Moment hierarchy for the transverse-field Ising ferromagnet on a modulated simple cubic lattice, J = (−0.6, −0.2, −1), h = 2.5

Spins 1/2 with Pauli matrices X, Y, Z sit on an infinite simple cubic lattice with a periodic pattern of couplings. Its 3D cell has five sites (A1, A2, B, C1, C2), and B(−1,0,0) is B shifted by (−1,0,0) cells. Each cell's 15 bonds form three symmetry classes:
class 1, J₁ = −0.6: A1–B, A1–B(−1,0,0), A1–B(0,−1,0), A2–B, A2–B(0,−1,0), A2–B(1,−1,0) (making sheets)
class 2, J₂ = −0.2: A1–C1, A1–C1(−1,0,0), A1–C1(−1,1,0), A2–C2(0,0,1), A2–C2(1,0,1), A2–C2(1,−1,1) (making sheets)
class 3, J₃ = −1: C1–C2, C1–C2(0,−1,0), C1–C2(1,−1,0) (making sheets)
H = Σ J ZᵢZⱼ − h Σ Xᵢ counts each bond once, with h = 2.5. Bound the ground-state energy per site, e.

Bounds and proved ranges are rounded outwards (lower ends down, upper ends up). Gaps and percentages come from the printed numbers.

Let z₁, z₂, z₃ be the means of ⟨ZZ⟩ over each class and x(A), x(B), x(C) those of ⟨X⟩ over each letter's sites. Then e = −0.72 z₁ − 0.24 z₂ − 0.6 z₃ − x(A) − 0.5 x(B) − x(C). Squares give a first bound. Products are symmetrized, so that anticommuting strings cancel, and a string outside H is bounded by ±1.
Call A1 site 0 and B, B(−1,0,0), B(0,−1,0), C1, C1(−1,0,0), C1(−1,1,0) sites 1 to 6, with T₁ = Z₀Z₁+Z₀Z₂+Z₀Z₃, T₂ = Z₀Z₄+Z₀Z₅+Z₀Z₆ and T₃ = X₀. For V = −1.18 + 0.14 T₁ + 0.07 T₂ + T₃,
  0 ≤ V² = 1.3924 − 0.3304 T₁ − 0.1652 T₂ − 2.36 T₃ + 0.0196 T₁² + 0.0196 T₁T₂ + 0.28 T₁T₃ + 0.0049 T₂² + 0.14 T₂T₃ + T₃².
On average T₁ = 3z₁, T₂ = 3z₂, T₃ = x(A), T₁² ≤ 9, T₁T₂ ≤ 9, T₁T₃ = 0, T₂² ≤ 9, T₂T₃ = 0 and T₃² = 1, so −0.9912 z₁ − 0.4956 z₂ − 2.36 x(A) ≥ −2.7893.
Call B site 0 and A1, A2, A1(1,0,0), A1(0,1,0), A2(0,1,0), A2(−1,1,0) sites 1 to 6, with T₁ = Z₀Z₁+Z₀Z₂+Z₀Z₃+Z₀Z₄+Z₀Z₅+Z₀Z₆ and T₂ = X₀. For V = −1.18 + 0.1 T₁ + T₂,
  0 ≤ V² = 1.3924 − 0.236 T₁ − 2.36 T₂ + 0.01 T₁² + 0.2 T₁T₂ + T₂².
On average T₁ = 6z₁, T₂ = x(B), T₁² ≤ 36, T₁T₂ = 0 and T₂² = 1, so −1.416 z₁ − 2.36 x(B) ≥ −2.7524.
Call C1 site 0 and A1, A1(1,0,0), A1(1,−1,0), C2, C2(0,−1,0), C2(1,−1,0) sites 1 to 6, with T₁ = Z₀Z₁+Z₀Z₂+Z₀Z₃, T₂ = Z₀Z₄+Z₀Z₅+Z₀Z₆ and T₃ = X₀. For V = −1.18 + 0.01 T₁ + 0.2 T₂ + T₃,
  0 ≤ V² = 1.3924 − 0.0236 T₁ − 0.472 T₂ − 2.36 T₃ + 0.0001 T₁² + 0.004 T₁T₂ + 0.02 T₁T₃ + 0.04 T₂² + 0.4 T₂T₃ + T₃².
On average T₁ = 3z₂, T₂ = 3z₃, T₃ = x(C), T₁² ≤ 9, T₁T₂ ≤ 9, T₁T₃ = 0, T₂² ≤ 9, T₂T₃ = 0 and T₃² = 1, so −0.0708 z₂ − 1.416 z₃ − 2.36 x(C) ≥ −2.7893.
Multiplying by 25/59, 0.2119 and 25/59 and adding gives e ≥ −2.94705 + R, with the remainder R = 0.00006 z₁ + 0.00009 x(B) (rounded away from zero). Since z₁ ≥ −1 and x(B) ≥ −1, R ≥ −0.00015. So e ≥ −2.9472.

Any state bounds e from above. These repeat a unit along the given cell vectors, perhaps with commuting or disjoint gates on top, so that interval arithmetic can evaluate them on the infinite lattice.
optimized unit | repeated by | e ≤
five unentangled spins | (1,0,0) (0,1,0) (0,0,1) | −2.5744
five spins with 15 commuting gates exp(−iθSᶻSᶻ), one a bond, in local axes | (1,0,0) (0,1,0) (0,0,1) | −2.6159
one 12-site and one 8-site cluster | (2,0,0) (1,0,1) (0,2,0) | −2.6001
one 12-site and one 8-site cluster joined by five 4-site gates | (2,0,0) (1,0,1) (0,2,0) | −2.6161

The matrix ⟨P†Q⟩ over any list of operators is positive semidefinite in every state. A ground state averaged over symmetries keeps its energy, so entries can be equated under translations and 12 point operations, and many vanish or coincide by spin symmetries and time reversal. Optimizing over the remaining entries, or moments, is a semidefinite program, whose dual certificate is verified in interval arithmetic. Lists are centred on A1, B and C1, with 1 included, and reach is the sum of an operator's sites' distances from the centre, in bonds. For example, with A1, B, C1, B(−1,0,0) as sites 0 to 3, the matrix's real part includes
P \ Q | Z₀ | Z₁ | Z₂ | Z₃ | iY₀
Z₀ | 1 | z₁ | z₂ | z₁ | x(A)
Z₁ | z₁ | 1 | ⟨Z₁Z₂⟩ | ⟨Z₁Z₃⟩ | 0
Z₂ | z₂ | ⟨Z₁Z₂⟩ | 1 | ⟨Z₂Z₃⟩ | 0
Z₃ | z₁ | ⟨Z₁Z₃⟩ | ⟨Z₂Z₃⟩ | 1 | 0
iY₀ | x(A) | 0 | 0 | 0 | 1

rung | operators added (how many at each centre) | moments | e ≥ | relative gap to −2.6161 | seconds
1 | X, Y, Z to reach 1 (21+21+21); H's own bond strings to reach 1 (6+6+6) | 54 | −2.7103 | 3.6% | <0.1
2 | X, Y, Z to reach 2 (75+75+75); H's own bond strings to reach 3 (36+36+36) | 396 | −2.6545 | 1.5% | 0.2
3 | other Pauli strings on bonds to reach 1 (48+48+48) | 804 | −2.6433 | 1.0% | 0.6
4 | X, Y, Z to reach 4 (387+387+387); H's own bond strings to reach 5 (114+114+114) | 3714 | −2.6307 | 0.56% | 30

Starting from rung 3's −2.6433, each group of operators is either dropped or extended by one shell, and the extensions' gains were used to choose rung 4:
operators | e ≥ if dropped | next reach (how many) | moments | e ≥ if extended
X, Y, Z | −2.6913 | 3 (189+189+189) | 1582 | −2.6337
H's own bond strings | −2.6434 | 5 (114+114+114) | 1552 | −2.6433
other Pauli strings on bonds | −2.6545 | not run | – | –
Dropping X, Y, Z costs most, 0.048 or 176% of that rung's gap. Of the extensions that were run, that of X, Y, Z gains most, 0.0096 or 35% of that rung's gap.

Rung 4 raises the −2.9472 worked out above to −2.6307, with a separate certificate that isn't printed. So −2.6307 ≤ e ≤ −2.6161, which is 0.0417 to 0.0563 below the unentangled state's −2.5744. Quantum Monte Carlo on 1280 sites at temperature 1/10 gives an uncertified −2.6236 ± 0.0006. Minimizing and maximizing a mean under rung 3 and e ≤ −2.6161 bounds it too.
symmetry-averaged mean | rung 4, uncertified | best trial state | proved range
z₁ | 0.246 | 0.242 | 0.069 to 0.484
z₂ | 0.216 | 0.200 | −0.010 to 0.456
z₃ | 0.384 | 0.386 | not run
x(A) | 0.912 | 0.911 | not run
x(B) | 0.877 | 0.874 | not run
x(C) | 0.820 | 0.814 | 0.627 to 0.967
ZZ on A1–A2 (2 steps) | 0.163 | not run | −0.055 to 0.437
ZZ on A1–C2 (2 steps) | 0.198 | not run | −0.047 to 0.453
ZZ on A1–C1(0,1,0) (3 steps) | 0.187 | not run | −0.081 to 0.476
ZZ on A1–C2(0,0,1) (3 steps) | 0.184 | not run | not run
ZZ on A1–A2(1,0,0) (4 steps) | 0.132 | not run | not run

At other values of h, rung 3 and a state with commuting gates, its repeating unit and angles chosen afresh for each row, give these bounds, beside some of the rung's uncertified means:
h | e ≥ | e ≤ | relative gap | x(A) | x(B) | x(C) | ZZ on A1–A2
1 | −1.7292 | −1.7266 | 0.15% | 0.41 | 0.30 | 0.30 | 0.84
1.5 | −1.9442 | −1.9356 | 0.44% | 0.59 | 0.49 | 0.46 | 0.65
2 | −2.2493 | −2.2307 | 0.83% | 0.77 | 0.69 | 0.64 | 0.42
3 | −3.1022 | −3.0865 | 0.51% | 0.97 | 0.95 | 0.93 | 0.06
3.5 | −3.5831 | −3.5749 | 0.23% | 0.98 | 0.97 | 0.96 | 0.04
4.5 | −4.5622 | −4.5589 | 0.072% | 0.99 | 0.99 | 0.98 | 0.02